Testing 15 moments of four fermion modes

The c are fermion operators, and n = c†c. Does any state have these means?
  (a) ⟨n₁⟩ = 0.2, ⟨n₃⟩ = 0.98, ⟨n₄⟩ = 0.32, ⟨n₁n₂⟩ = 0, ⟨n₁n₃⟩ = 0.04, ⟨n₂n₃⟩ = 0.64, ⟨n₂n₄⟩ = 0.06, ⟨c†₁c₃⟩ = 0, ⟨c†₁c₄⟩ = 0, ⟨c†₃c₄⟩ = −0.3, ⟨n₁c†₂c₃⟩ = 0, ⟨n₂c†₁c₃⟩ = 0, ⟨n₂c†₁c₄⟩ = −0.1, ⟨n₂c†₃c₄⟩ = −0.32, ⟨c†₁c†₂c₄c₃⟩ = 0.2
  (b) ⟨n₁⟩ = 0.54, ⟨n₃⟩ = 0.2, ⟨n₄⟩ = 0.2, ⟨n₁n₂⟩ = 0.34, ⟨n₁n₃⟩ = 0, ⟨n₂n₃⟩ = 0.06, ⟨n₂n₄⟩ = 0.06, ⟨c†₁c₃⟩ = 0.32, ⟨c†₁c₄⟩ = 0.12, ⟨c†₃c₄⟩ = 0.16, ⟨n₁c†₂c₃⟩ = 0.1, ⟨n₂c†₁c₃⟩ = 0.32, ⟨n₂c†₁c₄⟩ = 0.02, ⟨n₂c†₃c₄⟩ = 0.26, ⟨c†₁c†₂c₄c₃⟩ = 0.16
  (c) ⟨n₁⟩ = 0.85, ⟨n₃⟩ = 0.5, ⟨n₄⟩ = 0.05, ⟨n₁n₂⟩ = 0.25, ⟨n₁n₃⟩ = 0.45, ⟨n₂n₃⟩ = 0.05, ⟨n₂n₄⟩ = 0, ⟨c†₁c₃⟩ = −0.15, ⟨c†₁c₄⟩ = 0, ⟨c†₃c₄⟩ = −0.15, ⟨n₁c†₂c₃⟩ = 0.35, ⟨n₂c†₁c₃⟩ = −0.35, ⟨n₂c†₁c₄⟩ = 0, ⟨n₂c†₃c₄⟩ = 0, ⟨c†₁c†₂c₄c₃⟩ = 0
  (d) ⟨n₁⟩ = 0.95, ⟨n₃⟩ = 0.8, ⟨n₄⟩ = 0.15, ⟨n₁n₂⟩ = 0, ⟨n₁n₃⟩ = 0.7, ⟨n₂n₃⟩ = 0.05, ⟨n₂n₄⟩ = 0.05, ⟨c†₁c₃⟩ = 0.05, ⟨c†₁c₄⟩ = −0.2, ⟨c†₃c₄⟩ = 0.25, ⟨n₁c†₂c₃⟩ = −0.2, ⟨n₂c†₁c₃⟩ = 0.2, ⟨n₂c†₁c₄⟩ = 0.1, ⟨n₂c†₃c₄⟩ = 0.05, ⟨c†₁c†₂c₄c₃⟩ = −0.1

(a) For A = x₁·c†₂c₁ + x₂·c†₂c₃ + x₃·c†₂c₄ + x₄·c†₃c₁ with real x, every state has ⟨A†A⟩ = xᵀMx ≥ 0 (the G condition). Here Mᵢⱼ is the real part of ⟨Oᵢ†Oⱼ⟩, for the operators O in A. The given means are real, so the adjoint of each operator has the same mean:
  M₁₁ = ⟨n₁⟩ − ⟨n₁n₂⟩; M₁₂ = ⟨c†₁c₃⟩ − ⟨n₂c†₁c₃⟩; M₁₃ = ⟨c†₁c₄⟩ − ⟨n₂c†₁c₄⟩; M₁₄ = −⟨n₁c†₂c₃⟩
  M₂₂ = ⟨n₃⟩ − ⟨n₂n₃⟩; M₂₃ = ⟨c†₃c₄⟩ − ⟨n₂c†₃c₄⟩; M₂₄ = 0
  M₃₃ = ⟨n₄⟩ − ⟨n₂n₄⟩; M₃₄ = ⟨c†₁c†₂c₄c₃⟩
  M₄₄ = ⟨n₁⟩ − ⟨n₁n₃⟩
With the given numbers, M = [[0.2, 0, 0.1, 0], [0, 0.34, 0.02, 0], [0.1, 0.02, 0.26, 0.2], [0, 0, 0.2, 0.16]]. No principal 2 × 2 minor is negative. Completing squares,
  50xᵀMx = (5/2)(2x₁ + x₃)² + (1/2)(5x₃ + 4x₄)² + (1/17)(17x₂ + x₃)² − (35/17)x₃².

The squared forms are independent, so a negative coefficient makes xᵀMx negative for some x, and no state has these means. For example, A = c†₂c₁ − 2c†₂c₄ + 2c†₃c₁ demands 5⟨n₁⟩ + 4⟨n₄⟩ − 4⟨c†₁c₄⟩ − ⟨n₁n₂⟩ − 4⟨n₁n₃⟩ − 4⟨n₂n₄⟩ − 4⟨n₁c†₂c₃⟩ + 4⟨n₂c†₁c₄⟩ − 8⟨c†₁c†₂c₄c₃⟩ ≥ 0, but 5·0.2 + 4·0.32 − 4·0.04 − 4·0.06 + 4·(−0.1) − 8·0.2 = −0.12.

(b) With the given numbers, M = [[0.2, 0, 0.1, −0.1], [0, 0.14, −0.1, 0], [0.1, −0.1, 0.14, 0.16], [−0.1, 0, 0.16, 0.54]]. Completing squares,
  50xᵀMx = (1/7)(7x₂ − 5x₃)² + (5/2)(2x₁ + x₃ − x₄)² + (1/2)(3x₃ + 7x₄)² − (25/7)x₃².

No state has these means: A = c†₂c₁ − c†₂c₃ − 2c†₂c₄ + c†₃c₁ demands 2⟨n₁⟩ + ⟨n₃⟩ + 4⟨n₄⟩ − 2⟨c†₁c₃⟩ − 4⟨c†₁c₄⟩ + 4⟨c†₃c₄⟩ − ⟨n₁n₂⟩ − ⟨n₁n₃⟩ − ⟨n₂n₃⟩ − 4⟨n₂n₄⟩ − 2⟨n₁c†₂c₃⟩ + 2⟨n₂c†₁c₃⟩ + 4⟨n₂c†₁c₄⟩ − 4⟨n₂c†₃c₄⟩ − 4⟨c†₁c†₂c₄c₃⟩ ≥ 0, but 2·0.54 + 0.2 + 4·0.2 − 2·0.32 − 4·0.12 + 4·0.16 − 0.34 − 0.06 − 4·0.06 − 2·0.1 + 2·0.32 + 4·0.02 − 4·0.26 − 4·0.16 = −0.2.

(c) With the given numbers, M = [[0.6, 0.2, 0, −0.35], [0.2, 0.45, −0.15, 0], [0, −0.15, 0.05, 0], [−0.35, 0, 0, 0.4]]. Completing squares,
  20xᵀMx = (−3x₂ + x₃)² + (1/8)(−7x₁ + 8x₄)² + (1/376)(47x₁ + 32x₂)² − (128/47)x₂².

No state has these means: A = c†₂c₁ − c†₂c₃ − 2c†₂c₄ + c†₃c₁ demands 2⟨n₁⟩ + ⟨n₃⟩ + 4⟨n₄⟩ − 2⟨c†₁c₃⟩ − 4⟨c†₁c₄⟩ + 4⟨c†₃c₄⟩ − ⟨n₁n₂⟩ − ⟨n₁n₃⟩ − ⟨n₂n₃⟩ − 4⟨n₂n₄⟩ − 2⟨n₁c†₂c₃⟩ + 2⟨n₂c†₁c₃⟩ + 4⟨n₂c†₁c₄⟩ − 4⟨n₂c†₃c₄⟩ − 4⟨c†₁c†₂c₄c₃⟩ ≥ 0, but 2·0.85 + 0.5 + 4·0.05 − 2·(−0.15) + 4·(−0.15) − 0.25 − 0.45 − 0.05 − 2·0.35 + 2·(−0.35) = −0.05.

(d) With the given numbers, M = [[0.95, −0.15, −0.3, 0.2], [−0.15, 0.75, 0.2, 0], [−0.3, 0.2, 0.1, −0.1], [0.2, 0, −0.1, 0.25]]. Completing squares,
  20xᵀMx = (1/5)(4x₁ − 2x₃ + 5x₄)² + (2/15)(−11x₁ + 10x₂ + 3x₃)² + (5/3)(7x₁ + x₂)² − 82x₁².

No state has these means: A = c†₂c₁ − c†₂c₃ + 3c†₂c₄ + c†₃c₁ demands 2⟨n₁⟩ + ⟨n₃⟩ + 9⟨n₄⟩ − 2⟨c†₁c₃⟩ + 6⟨c†₁c₄⟩ − 6⟨c†₃c₄⟩ − ⟨n₁n₂⟩ − ⟨n₁n₃⟩ − ⟨n₂n₃⟩ − 9⟨n₂n₄⟩ − 2⟨n₁c†₂c₃⟩ + 2⟨n₂c†₁c₃⟩ − 6⟨n₂c†₁c₄⟩ + 6⟨n₂c†₃c₄⟩ + 6⟨c†₁c†₂c₄c₃⟩ ≥ 0, but 2·0.95 + 0.8 + 9·0.15 − 2·0.05 + 6·(−0.2) − 6·0.25 − 0.7 − 0.05 − 9·0.05 − 2·(−0.2) + 2·0.2 − 6·0.1 + 6·0.05 + 6·(−0.1) = −0.05.